Casimir inequalities for the spin-1 Heisenberg asymmetric sawtooth chain

Each cell n ∈ ℤ has spins aₙ and bₙ of length 1 (ħ = 1), and

H = Σₙ [−4 aₙ·bₙ + 2 bₙ·aₙ₊₁ + 3 aₙ·aₙ₊₁].

Bound the ground-state energy per cell, e, in exact rationals by adding angular momenta.

Bounds and percentage ranges are rounded outwards (lower ends down, upper ends up). The gap and percentages come from the printed bounds.

Averaged over n, let x = ⟨aₙ·bₙ⟩, y = ⟨bₙ·aₙ₊₁⟩ and z = ⟨aₙ·aₙ₊₁⟩, so that e = −4x + 2y + 3z. A block here is two groups of spins, with one coupling inside each and one between them. The pairs in a group of total length A add up to [A(A + 1) − Σs(s + 1)]/2, and groups of lengths A ≥ B have a scalar product in [−B(A + 1), AB]. A block's lowest level is a linear inequality on the means, and a linear program combines these.

Single bonds give x ≤ 1, y ≥ −2 and z ≥ −2, so e ≥ −4 − 4 − 6 = −14.

Blocks of three spins:
- a₂·(a₁ + b₁) ≥ −1×(2 + 1), so y + z ≥ −3 (the last optimum had −4).
- a₂·(a₁ + a₃) ≥ −1×(2 + 1), so z ≥ −3/2 (was −2).
Then e = −4x + 2(y + z) + z ≥ −4 − 6 − 3/2 = −23/2 = −11.5. An optimal point is x = 1, y = −3/2, z = −3/2.

Blocks of four spins:
- a₂·(a₁ + b₁ + a₃) ≥ −1×(3 + 1), so y + 2z ≥ −4 (was −9/2).
Then e = −4x + (y + z) + (y + 2z) ≥ −4 − 3 − 4 = −11. An optimal point is x = 1, y = −2, z = −1. Such blocks of five or six gain nothing in x, y and z alone.

All two-group blocks of up to six among seven consecutive spins (ordered a₁, b₁, a₂, …), with 12 unknowns, stay at −11.

From above, take products of blocks in which two groups at full length are coupled to their least total spin. The projection theorem gives the moments, and a bond between blocks has their product. Periods of 1, 2, 3 and 4 cells were searched.
- Single spins, repeated every two cells: point a₁, b₁ up and a₂, b₂ down. Then x = 1, y = −1 and z = −1, so e ≤ −9.
- Pairs: nothing lower was found.
- Up to five spins, repeated every four cells: couple a₂ + b₂ + a₄ + b₄ (spin 4) with a₃ to total spin 3, pointing down, so that, for example, ⟨a₂·a₃⟩ = −5/4, ⟨aᶻ₂⟩ = −15/16 and ⟨aᶻ₃⟩ = 3/4; point a₁, b₁, b₃ up. Then x = (3×1 + 3/4)/4 = 15/16, y = (−3×15/16 − 5/4)/4 = −65/64 and z = (−2×15/16 − 2×5/4)/4 = −35/32, so e ≤ −145/16 = −9.0625.

Numerically, locally translation-invariant density matrices on 7 spins certify e ≥ −10.401 (0.4 s for the best cluster tried), and a matrix-product state of bond dimension 32 certifies e ≤ −10.158 (1 s). The gap between the rational bounds −11 and −145/16 is 1.94, about 19% of |e| ≈ 10.158. By the numerical bounds, the rational lower bound's own error is 30 to 44% of that gap.

The matrix-product state has x = 0.975, y = −1.320 and z = −1.206 (uncertified). Its excess over −11, which includes its own error, is the sum of each inequality's slack times its multiplier:

inequality | slack | multiplier | product
x ≤ 1 | 0.025 | 4 | 0.100
y + z ≥ −3 | 0.474 | 1 | 0.474
y + 2z ≥ −4 | 0.268 | 1 | 0.268

These products, from the rounded means, add up to 0.842.

With coupling J on the z bonds, e = −4x + 2y + Jz. The inequalities above give:

J | optimal x, y, z | e ≥
0 to 4 | 1, −2, −1 | −8 − J
4 to 16 | 1, −1, −3/2 | −6 − (3/2)J